Sum-rule bounds on the polarizability of AlB

AlB has a bond of 2.49 Å, with z pointing from Al to B. Ĥ is the Coulomb Hamiltonian of 6 electrons (12 more are frozen) in 6 orbitals: 5σ² 6σ² 7σ² of Hartree–Fock (RHF) in aug-cc-pVDZ, and the 3 virtual combinations spanning their coupled response to an electric field along z. Its rounded integrals define a finite-basis problem, not the continuum one. Energies are in Eh, with totals counted from E(RHF) = −266.411 Eh. The Fock levels are 5σ −0.542 (71% on B), 6σ −0.377 (64% on Al), 7σ −0.232 (58% on B), v₁ 0.105, v₂ 0.245 and v₃ 0.449. Percentages are uncertified weights of orbitals on atoms and, below, of vectors in excitations i → a of the RHF determinant (only the largest are listed).

ψ is the lowest of 175 ¹A₁ states (in C₂v). An excited state n, at ω above it, has strength s = |⟨n|Z|ψ⟩|², where Z sums the electrons' coordinates. Bound α_zz = 2Σs/ω in atomic units, from the sums m_k = Σsωᵏ, which are expectation values in ψ, and a sharp floor under ω. Bounds are rounded outwards. Widths are taken from the printed bounds; other table entries, intermediate steps and diagnostics use unrounded values.

Z takes ψ into 174 excited ¹A₁ states, as 84% 7σ → v₁ and 4.4% 7σ → v₃. The lowest (89% 7σ → v₁) has ω ≥ Δ = 0.169. Both ψ and Δ come from an untimed diagonalization, and are then verified. The sums are m₀ = 11.8377, m₁ = 2.32592, m₂ = 0.571190 and m₃ = 0.212580. Putting every ω at Δ gives Unsöld's α_zz ≤ 2m₀/Δ = 23.675/0.169 ≈ 141. The mean is a₁ = m₁/m₀ = 0.19648, so by convexity α_zz ≥ 23.675/0.19648 ≈ 120. With the variance b₁² = m₂/m₀ − a₁² ≈ 0.009646, the worst case is a 2×2 matrix with elements a₁, b₁ and a* that has one level at Δ. That needs a* = 0.169 + 0.009646/(0.19648 − 0.169) ≈ 0.5200, so α_zz ≤ 23.675/(0.19648 − 0.009646/0.5200) ≈ 134. From m₃ the true element is a₂ ≈ 0.6824, and 23.675/(0.19648 − 0.009646/0.6824) ≈ 129.8 is a lower bound again. In general the sums through m_2k fix k Lanczos steps, and α_zz = 2m₀/(a₁ − b₁²/(a₂ − b₂²/…)). As the derivatives of 1/ω alternate in sign, this is too low when cut off after a_k (Gauss), and too high when closed by the a* that puts a pole at Δ (Radau):
k | a_k | b_k | a* | α_zz ≥ | ≤ | width/middle
1 | 0.1965 | 0.09821 | 0.5200 | 120 | 134 | 11%
2 | 0.6824 | 0.3084 | 0.7546 | 129.8 | 132.2 | 1.8%
3 | 1.071 | 0.4046 | 0.6865 | 131.35 | 131.90 | 0.42%
4 | 1.217 | 0.5823 | 0.8079 | 131.62 | 131.80 | 0.14%
5 | 1.311 | 0.6791 | 1.086 | 131.706 | 131.772 | 0.050%
6 | 1.702 | 0.7174 | 1.005 | 131.739 | 131.763 | 0.018%

The 6 steps take 0.7 ms. At k = 2, Gauss puts the rounded strengths 11.41 at 0.177 and 0.43 at 0.701, and Radau 10.76 at 0.169, 1.00 at 0.430 and 0.07 at 1.034. The uncertified spectrum's main lines are 10.6 at 0.169 (89% 7σ → v₁), 0.531 at 0.267 (49% 6σ → v₁) and 0.234 at 0.540 (31% 7σ → v₃). Radau's pole at Δ gives 96% of its bound, and the real level 95% of α_zz. The upper side has 17% of the unrounded slack. The oscillator strengths sum to 2m₁ = 4.65, against 6 active electrons.

For comparison, coupled Hartree–Fock with all electrons and all of aug-cc-pVDZ gives α_zz = 117 (uncertified). At a frequency ν < 0.169, 2/ω becomes 1/(ω − ν) + 1/(ω + ν). At k = 6, the ν² coefficient of α_zz lies in [4413, 4425], and α_zz(ν) in:
ν | k = 1 | k = 2 | k = 6
0.051 | [129, 147] | [141.4, 145.0] | [144.347, 144.407]
0.1 | [162, 204] | [189, 202] | [199.05, 199.48]
0.15 | [288, 616] | [452, 606] | [576, 594]

Changing Al–B from 2.49 Å, with new orbitals:
Al–B | Δ | m₀ | a₁ | b₁ | α_zz at k = 1 | at k = 6
2.90 Å | 0.150 | 14.20 | 0.1694 | 0.0864 | [167, 183] | [180.229, 180.277]
3.40 Å | 0.129 | 16.52 | 0.1553 | 0.0895 | [212, 242] | [235.33, 235.48]
4.00 Å | 0.109 | 18.38 | 0.1487 | 0.0931 | [247, 301] | [288.21, 288.60]

So α_zz rises at each step from 2.49 Å to 4.00 Å.